A Peierls distortion of the t–J model on the stub chain at n = 5/6

Spin-½ electrons move on an infinite one-dimensional lattice with sites A, B, C, D, E and F in each cell, and the operators c are projected so that no site is doubly occupied. Each cell's bonds, with the far end's cell offset in brackets, are of two types:
  α (backbone): A–B, B–D, D–E, E–A(1)
  β (stubs): A–C, D–F
Coordination numbers are 3 for A and D, 2 for B and E, and 1 for C and F.

  H = Σ_bonds [−t T_ij + J(S_i·S_j − (1/4) n_i n_j)],

with T_ij = Σ_σ (c†_iσ c_jσ + h.c.), n_i = n_i↑ + n_i↓ and S_i the spin at i. Here t = 1 and J = 1. There are n = 5/6 electrons per site, or 5 per cell, and e is the ground-state energy per site. A static distortion multiplies t by 1 + u on A–B and E–A(1), and by 1 − u on B–D and D–E, at an elastic cost Ku² per site, with |u| ≤ 1. For which K does the minimum of Φ = e(u) + Ku² provably lie at u ≠ 0, and where?

Bounds on e, Φ and |u| are rounded outwards (lower ones down, upper ones up), and the limits on K down. Gaps come from the printed numbers.

Lower bounds come from Anderson's argument. In a symmetry-averaged state equivalent terms have equal means, so one cell of H − μ Σ n_i has the same mean as any cluster operator h with the same total coefficient for each type of term. That mean is at least the lowest level of h over all particle numbers. The equivalent sites are A ~ D, B ~ E and C ~ F. At u ≠ 0 only the symmetries that keep the distortion count, so some types split. The coefficients are optimized on the sites A0 B0 C0 D0 F0, and then on E0 A1 B1 C1 D1 E1 F1 A2 B2 C2, there with T_ij and S_i·S_j allowed on further pairs, in 4 s a point. Sites are named by position, so B1 is site B of cell 1. Upper bounds are from matrix-product states of bond dimension up to 56. The gap between the two is given relative to the energy 0.5615 that the undistorted trial state gains over uncorrelated sites, filled at random. At u = 0 these have energy −0.1736.

At u = 0, with sites numbered from 1 as listed, the coefficients on five sites, at μ = 0.72, round to
  h = −4(T_12 + T_24)/2 − 2(T_13 + T_45)/2 + 4(S_1·S_2 + S_2·S_4)/2 + 2(S_1·S_3 + S_4·S_5)/2 − (n_1 n_2 + n_2 n_4)/2 − 0.5(n_1 n_3 + n_4 n_5)/2 − 1.44(n_1 + n_4)/2 − 1.44 n_2 − 1.44(n_3 + n_5)/2.
With 0, 1, 2, … electrons the lowest levels are about 0.00, −4.07, −6.58, −7.82, −8.621, −8.623. The proved minimum gives e ≥ [−8.6228 + 0.72 × 5]/6 ≥ −0.8372. A separate certificate, not shown, has less rounded coefficients, and its own minimum over all particle numbers gives −0.8370.

At u = 0.5, the coefficients on five sites, at μ = 0.9, round to
  h = −3 T_12 − T_24 − T_13 − T_45 + 2 S_1·S_2 + 2 S_2·S_4 + S_1·S_3 + S_4·S_5 − 0.5 n_1 n_2 − 0.5 n_2 n_4 − 0.25 n_1 n_3 − 0.25 n_4 n_5 − 0.9 n_1 − 1.8 n_2 − 0.9 n_3 − 0.9 n_4 − 0.9 n_5.
The levels are about 0.00, −4.66, −7.35, −8.71, −9.701, −9.703. The proved minimum gives e ≥ [−9.7028 + 0.9 × 5]/6 ≥ −0.8672. A separate certificate with less rounded coefficients gives −0.8670.

The table's other lower bounds, including all those on 10 sites, come from separate certificates that are not shown. Unless stated otherwise, what follows uses the better lower bound in each row.
u | lower bound, 5 sites | lower bound, 10 sites | upper bound | gap
0 | −0.8370 | −0.7409 | −0.7351 | 1.0%
0.1 | −0.8382 | −0.7450 | – | –
0.2 | −0.8418 | −0.7518 | −0.7454 | 1.1%
0.3 | −0.8479 | −0.7618 | −0.7557 | 1.1%
0.4 | −0.8563 | −0.7743 | −0.7684 | 1.1%
0.5 | −0.8670 | −0.7888 | −0.7830 | 1.0%
0.6 | −0.8798 | −0.8049 | −0.7992 | 1.0%
0.8 | −0.9112 | −0.8418 | −0.8357 | 1.1%
1 | −0.9495 | −0.8831 | – | –

The lattice distorts if some trial state has Φ below the lower bound at u = 0:
  u = 0.2: (−0.7409 + 0.7454)/0.2² proves it for K < 0.112
  u = 0.3: (−0.7409 + 0.7557)/0.3² proves it for K < 0.164
  u = 0.4: (−0.7409 + 0.7684)/0.4² proves it for K < 0.171
  u = 0.5: (−0.7409 + 0.7830)/0.5² proves it for K < 0.168
  u = 0.6: (−0.7409 + 0.7992)/0.6² proves it for K < 0.161
  u = 0.8: (−0.7409 + 0.8357)/0.8² proves it for K < 0.148
So u ≠ 0 for every K < 0.171. The bound from five sites would prove nothing. If the trial energy at u = 0 were exact, the limit would be 0.257.

A symmetry reverses u, and e is concave in u since H is linear in it. So between grid points e lies above the chords of the lower bounds. At K = 0.14 the best trial state has Φ ≤ −0.7992 + 0.14 × 0.6² ≤ −0.7488.
range of u | slope of the chord | Φ is at least | verdict
0 to 0.1 | −0.041 | −0.7436 | excluded
0.1 to 0.2 | −0.068 | −0.7462 | excluded
0.2 to 0.3 | −0.1 | −0.7492 | possible
0.3 to 0.4 | −0.125 | −0.7519 | possible
0.4 to 0.5 | −0.145 | −0.7538 | possible
0.5 to 0.6 | −0.161 | −0.7546 | possible
0.6 to 0.8 | −0.1845 | −0.7550 | possible
0.8 to 1 | −0.2065 | −0.7522 | possible
Solving for the crossings, and rounding outwards, leaves 0.27 ≤ |u| ≤ 0.91.

At K = 0.095, u = 0.8 gives Φ ≤ −0.7749, which leaves 0.66 ≤ |u| ≤ 1. At K = 0.3, u = 0 gives Φ ≤ −0.7351, which leaves |u| ≤ 0.3. At K = 0.9, u = 0 gives Φ ≤ −0.7351, which leaves |u| ≤ 0.11.